Bounds from concavity in the t–Jz model on a chain with triangles and three sites per cell at n = 1/2

Spin-½ electrons move on an infinite one-dimensional lattice with sites A, B and C in each cell, and the operators c are projected so that no site is doubly occupied. Each cell's bonds, with the far end's cell offset in brackets, are of three types:
  α: A–B, B–A(1)
  β: A–C
  γ: B–B(1)
Coordination numbers are 3 for A, 4 for B, and 1 for C.

  H = Σ_bonds [−t T_ij + Jz(Sᶻ_i Sᶻ_j − (1/4) n_i n_j)],

with T_ij = Σ_σ (c†_iσ c_jσ + h.c.), n_i = n_i↑ + n_i↓ and S_i the spin at i. Here t = 1 and Jz = 1.5. There are n = 1/2 electrons per site, or 3/2 per cell, with any magnetization, and e is the ground-state energy per site. What do energy bounds at other values of Jz prove about w = ⟨∂H/∂Jz⟩ per site, in any ground state at Jz = 1.5?

Bounds on e and w are rounded outwards (lower ones down, upper ones up). Gaps come from the printed numbers.

Here w = (2/3)⟨Sᶻ_i Sᶻ_j on α bonds⟩ − (1/6)⟨n_i n_j on α bonds⟩ + (1/3)⟨Sᶻ_i Sᶻ_j on β bonds⟩ − (1/12)⟨n_i n_j on β bonds⟩ + (1/3)⟨Sᶻ_i Sᶻ_j on γ bonds⟩ − (1/12)⟨n_i n_j on γ bonds⟩, averaged over equivalent terms. The ground state at Jz = 1.5 is a trial state at any other Jz, so e(Jz) ≤ e(1.5) + (Jz − 1.5)w. A lower bound at a larger Jz therefore limits w from below, and one at a smaller Jz from above.

Lower bounds come from Anderson's argument. In a symmetry-averaged state equivalent terms have equal means, so one cell of H − μ Σ n_i has the same mean as any cluster operator h with the same total coefficient for each type of term. That mean is at least the lowest level of h over all particle numbers. The coefficients are optimized on the sites A0 B0 A1 B1 C1, and then on B0 A1 B1 C1 A2 B2 C2 A3 B3, in 7 s a point. Sites are named by position, so B1 is site B of cell 1. Upper bounds are from matrix-product states of bond dimension up to 56. The gap between the two is given relative to the energy that the upper bound gains over uncorrelated sites, filled at random.

At Jz = 1.5, with sites numbered from 1 as listed, the coefficients on five sites, at μ = −0.55, round to
  h = −0.67 T_12 − 0.94 T_23 − 0.39 T_34 − T_35 − T_24 + 1.65 Sᶻ_1 Sᶻ_2 + 1.58 Sᶻ_2 Sᶻ_3 − 0.23 Sᶻ_3 Sᶻ_4 + 1.5 Sᶻ_3 Sᶻ_5 + 1.5 Sᶻ_2 Sᶻ_4 − 0.34 n_1 n_2 − 0.26 n_2 n_3 − 0.15 n_3 n_4 − 0.375 n_3 n_5 − 0.375 n_2 n_4 + 0.24 n_1 + 0.31 n_3 + 0.55 n_2 + 0.55 n_5.
With 0, 1, 2, … electrons the lowest levels are about 0.00, −1.52, −2.218, −2.218, −2.05, −1.47. The proved minimum gives e ≥ [−2.2184 − 0.55 × 1.5]/3 ≥ −1.0145. A separate certificate, not shown, has less rounded coefficients, and its own minimum over all particle numbers gives −1.0144.

At Jz = 3, the coefficients on five sites, at μ = −1.23, round to
  h = −0.81 T_12 − 0.96 T_23 − 0.23 T_34 − T_35 − T_24 + 1.34 Sᶻ_1 Sᶻ_2 + 3.11 Sᶻ_2 Sᶻ_3 + 1.55 Sᶻ_3 Sᶻ_4 + 3 Sᶻ_3 Sᶻ_5 + 3 Sᶻ_2 Sᶻ_4 − 0.31 n_1 n_2 − 0.76 n_2 n_3 − 0.43 n_3 n_4 − 0.75 n_3 n_5 − 0.75 n_2 n_4 + 0.18 n_1 + 1.05 n_3 + 0.74 n_2 + 0.49 n_4 + 1.23 n_5.
The levels are about 0.00, −1.11, −1.850, −1.848, −1.846, −1.54. The proved minimum gives e ≥ [−1.8496 − 1.23 × 1.5]/3 ≥ −1.2316. A separate certificate with less rounded coefficients gives −1.2312.

The table's other lower bounds, including all those on 9 sites, come from separate certificates that are not shown. Unless stated otherwise, what follows uses the better lower bound in each row.
Jz | lower bound, 5 sites | lower bound, 9 sites | upper bound | uncorrelated sites | gap
0 | −0.8585 | −0.7718 | – | – | –
0.375 | −0.8886 | −0.8009 | – | – | –
0.75 | −0.9271 | −0.8384 | −0.8120 | −0.0625 | 3.5%
1.125 | −0.9690 | −0.8801 | – | – | –
1.5 | −1.0144 | −0.9256 | −0.8986 | −0.1250 | 3.5%
2.25 | −1.1156 | −1.0297 | – | – | –
3 | −1.2312 | −1.1491 | −1.1227 | −0.2500 | 3.0%
4.5 | −1.4973 | −1.4250 | – | – | –
6 | −1.7954 | −1.7361 | – | – | –

The chords from Jz = 1.5 are:
  to 0: w ≤ (−0.8986 + 0.7718)/1.5 ≤ −0.084
  to 0.375: w ≤ (−0.8986 + 0.8009)/1.125 ≤ −0.086
  to 0.75: w ≤ (−0.8986 + 0.8384)/0.75 ≤ −0.080
  to 1.125: w ≤ (−0.8986 + 0.8801)/0.375 ≤ −0.049
  to 2.25: w ≥ (−1.0297 + 0.8986)/0.75 ≥ −0.175
  to 3: w ≥ (−1.1491 + 0.8986)/1.5 ≥ −0.167
  to 4.5: w ≥ (−1.4250 + 0.8986)/3 ≥ −0.176
  to 6: w ≥ (−1.7361 + 0.8986)/4.5 ≥ −0.187
So −0.167 ≤ w ≤ −0.086, from Jz = 3 and 0.375. The trial state has −0.127 (uncertified). With five sites the range is −0.200 to −0.026. The short chord to 2.25 is not the best, and over so small a step the gap 0.027 amounts to 0.036 in w.

At Jz = 0.75 the best chords go to 2.25 and 0: w ≥ (−1.0297 + 0.8120)/1.5 ≥ −0.146 and w ≤ (−0.8120 + 0.7718)/0.75 ≤ −0.053, against −0.104 in the trial state.
At Jz = 3 the best chords go to 4.5 and 1.5: w ≥ (−1.4250 + 1.1227)/1.5 ≥ −0.202 and w ≤ (−1.1227 + 0.9256)/1.5 ≤ −0.131, against −0.171 in the trial state.
These two ranges overlap, so they do not prove that w changes at all. Concavity also fills in the table: e(1.875) is at least the average of −0.9256 and −1.0297, so at least −0.9777, and at most −0.8986 + 0.375 × (−0.086) ≤ −0.9308.